Delsarte–Yudin and Cohn–Woo three-point bounds for 48 particles on the sphere S³ with the Gaussian core exp(−3r²)

N = 48 classical particles lie on the unit sphere in ℝ⁴, and r is the chord between two. The energy E sums exp(−3r²) over all 1128 pairs, and E₀ is its minimum.

Bounds are rounded outwards (lower ones down, upper ones up). The percentages that pairs and triples leave or close come from the printed bounds, and shares of the slack are rounded so that they add up.

With t = x·y = 1 − r²/2, a pair has f(t) = exp(6t − 6). The zonal polynomials of S³ are P₁ = t, P₂ = (4t² − 1)/3, P₃ = 2t³ − t, P₄ = (16t⁴ − 12t² + 1)/5, P₅ = (16t⁵ − 16t³ + 3t)/3, P₆ = (64t⁶ − 80t⁴ + 24t² − 1)/7, … By the addition theorem, each structure factor S_k = 1 + (1/24) Σ_pairs P_k(t) is a sum of squares. For h = Σ c_k P_k,
E = 1152 c₀ − 24 h(1) + Σ_pairs (f − h) + 24 Σ_(k≥1) c_k S_k,
so E₀ ≥ 1152 c₀ − 24 h(1) if h ≤ f and c₁, c₂, … ≥ 0.

Where should h touch f? The uniform moments are ⟨t^j⟩ = 0, 1/4, 0, 1/8, 0, 5/64, 0, 7/128, … If S₁ to S_m vanished, a particle's 47 partners would have Σ t^j = 48⟨t^j⟩ − 1 = −1, 11, −1, 5, −1, 11/4, −1, 13/8, … up to j = m. Rule m, the Gauss or Radau quadrature for these sums, puts w partners at each root t of a polynomial. As f's derivatives are nonnegative, its Hermite interpolant there is an h ≤ f. Each has c_k ≥ 0, and proves E₀ ≥ 24 Σ w f. The last column is the rule's own 1 + Σ w P_(m+1)(t), which no real configuration can make negative. All entries are calculated from the unrounded t and w.
m | polynomial | t (w) | f(t) | lower bound | S_(m+1)
1 | 47t + 1 | −0.021 (47) | 0.002182 | 2.4 | −15
2 | (t + 1)(23t − 5) | −1 (9.21), 5/23 (37.79) | 6.144×10⁻⁶, 0.009135 | 8.2 | −16
3 | 43t² + 3t − 10 | −0.518 (22.84), 0.449 (24.16) | 0.0001105, 0.03658 | 21.2 | −7.6
4 | (t + 1)(30t² − 7t − 5) | −1 (3.19), −0.308 (25.35), 0.541 (18.46) | 6.144×10⁻⁶, 0.0003907, 0.06377 | 28.49 | −7.5
5 | 34t³ + 6t² − 15t − 1 | −0.727 (10.85), −0.066 (22.57), 0.617 (13.58) | 3.154×10⁻⁵, 0.001672, 0.1002 | 33.56 | −3.6
6 | (t + 1)(56t³ − 6t² − 21t + 1) | −1 (1.35), −0.585 (13.87), 0.047 (20.13), 0.645 (11.65) | 6.144×10⁻⁶, 7.390×10⁻⁵, 0.003291, 0.1191 | 34.908 | −2.1
7 | 72t⁴ + 40t³ − 39t² − 15t + 2 | −0.860 (4.34), −0.459 (13.81), 0.107 (17.98), 0.656 (10.88) | 1.423×10⁻⁵, 0.0001580, 0.004719, 0.1269 | 35.216 | 2.1
At m = 8, the rule has a root outside (−1, 1). Rule 7 has S₉ = 5.9, S₁₀ = −0.61, S₁₁ = −2.1, S₁₂ = 1.7, S₁₃ = 0.72. Imposing S_k ≥ 0 up to k = 24 gives 35.264.

For an explicit h of degree 5, round the nodes to −0.7, −0.7, −0.1, −0.1, 0.6, 0.6 (doubled where h is tangent). Calculated unrounded and shown to 5 decimals, f's divided differences are
order 0: 0.00004, 0.00004, 0.00136, 0.00136, 0.09072, 0.09072
order 1: 0.00022, 0.00221, 0.00816, 0.12765, 0.54431
order 2: 0.0033, 0.00993, 0.1707, 0.59522
order 3: 0.01104, 0.12367, 0.60645
order 4: 0.08664, 0.37137
order 5: 0.21902
h = 0.00004 + 0.00022(t + 0.7) + 0.0033(t + 0.7)² + 0.01104(t + 0.7)²(t + 0.1) + 0.08664(t + 0.7)²(t + 0.1)² + 0.21902(t + 0.7)²(t + 0.1)²(t − 0.6)
= 0.00213 + 0.00786t + 0.00947t² + 0.11024t³ + 0.30566t⁴ + 0.21902t⁵
= 0.04271 + 0.13143 P₁ + 0.17904 P₂ + 0.16463 P₃ + 0.09552 P₄ + 0.04107 P₅.
Here f − h = (t + 0.7)²(t + 0.1)²(t − 0.6)² f⁽⁶⁾(ξ)/720 ≥ 0, h(1) = 0.6544 and E₀ ≥ 33.4.

Could real particles follow rule 7? Call its shells A, B, C, D. The polynomials ℓ_a = Σ ℓ_ak P_k that are 1 on shell a and 0 on the others are 0.0745 − 0.3742 P₁ + 0.3881 P₂ − 0.8497 P₃, 0.3346 − 0.3399 P₁ + 0.2866 P₂ + 1.9745 P₃, 0.3099 − 0.0981 P₁ − 1.6547 P₂ − 1.6641 P₃, 0.281 + 0.8122 P₁ + 0.98 P₂ + 0.5393 P₃. Sums of their products would be uniform averages, so a pair in shell c, at t, would carry 48 Σ ℓ_ak ℓ_bk P_k(t)/n_k − ℓ_a(1)δ_bc − ℓ_b(1)δ_ac triangles with the other sides a and b, where n_k = 1, 4, 9, 16 counts harmonics. The table uses the unrounded t and ℓ, and takes each triangle on one of its sides.
ab on c | Gram determinant | count
AA on A | −2.491 | −0.025
AB on A | −1.369 | 0.09
AC on A | −0.332 | −0.149
AD on A | 0.061 | 3.42
BB on A | −0.523 | −0.353
BC on A | 0.123 | 7.046
BD on A | 0.137 | 7.023
CC on A | 0.217 | 10.619
CD on A | −0.303 | 0.465
DD on A | −1.34 | −0.033
BB on B | 0.175 | 3.311
BC on B | 0.613 | 5.416
BD on B | 0.425 | 4.19
CC on B | 0.756 | 5.995
CD on B | 0.283 | 4.359
DD on B | −0.466 | 0.12
CC on C | 0.968 | 5.322
CD on C | 0.562 | 4.497
DD on C | 0.22 | 2.919
DD on D | 0.274 | 4.909
The count is negative for AA on A, AC on A, BB on A and DD on A. The count is positive, although a negative determinant forbids the triangle, for AB on A, CD on A and DD on B.

For three distinct particles x, y, z let u = x·y, v = x·z, p = y·z − uv and q = (1 − u²)(1 − v²). The zonal polynomials of the azimuths about x become Q₀ = 1, Q₁ = p, Q₂ = (3p² − q)/2, Q₃ = (5p³ − 3pq)/2, Q₄ = (35p⁴ − 30p²q + 3q²)/8, Q₅ = (63p⁵ − 70p³q + 15pq²)/8, … Averaged over triples, M_k[i, j] = 46⟨u^i v^j Q_k⟩ + ⟨u^(i+j) (1 − u²)^k⟩ is positive semidefinite, by the same addition theorem, and the Gram determinant requires q ≥ p². A semidefinite program adds this up to total degree D, and interval arithmetic verifies its bound.
D | moments | nearest shells t (w) with w > 0.06, uncertified | lower bound | seconds
14 | 146 | …, −0.55 (5.1), −0.47 (6.4), −0.11 (7.6), 0.17 (13.1), 0.66 (10.6) | no gain | 9.8
16 | 203 | …, −0.51 (11.3), −0.12 (7.4), 0.16 (13.4), 0.52 (0.5), 0.66 (10.3) | 35.274 | 13
At D = 16 the partners aren't all resolved into sharp shells. Each t is a group's mean, and the rms spread about the means is 0.04.

The best of 1000 numerical descents has, numerically, the same distances around every particle. Its pairs lie at t = −1 (×24), −0.707 (×48), −0.683 (×96), −0.612 (×96), −0.354 (×96), −0.183 (×96), 0 (×240), 0.183 (×96), 0.354 (×96), 0.612 (×96), 0.683 (×96), 0.707 (×48), where f = 6.144×10⁻⁶, 3.562×10⁻⁵, 4.116×10⁻⁵, 6.288×10⁻⁵, 0.0002971, 0.0008267, 0.002479, 0.007432, 0.02068, 0.09771, 0.1493, 0.1725 (at the unrounded t). Its verified energy gives 35.274 ≤ E₀ ≤ 35.405. Random positions average 57.17, so the correlation energy (the amount that the upper bound saves) is 21.77. Pairs alone leave 0.65% of the correlation energy. Triples close 0% of that at D = 14 and 7.1% at D = 16, leaving 0.60%.

At D = 16 the gain over pairs (uncertified) falls to 94% without M₀, 30% without M₁, 34% without M₂ and 34% without M₃. It stays above 95% without any one of q ≥ p², M₄ and M₅. These tests don't cover the other constraints. S₁ to S₁₀ are 0, 0, 0, 0, 0, 0.00064, 0, 2.9, 3.9, 0 in the relaxed optimum (where 0 means under 10⁻⁴) and 0, 0, 0, 0, 0, 0, 0, 4.7, 0, 2.2 in the trial. On the trial, the certificate's slack comes from penalized triangles (59%), the S_k (41%) and smaller terms (under 1%).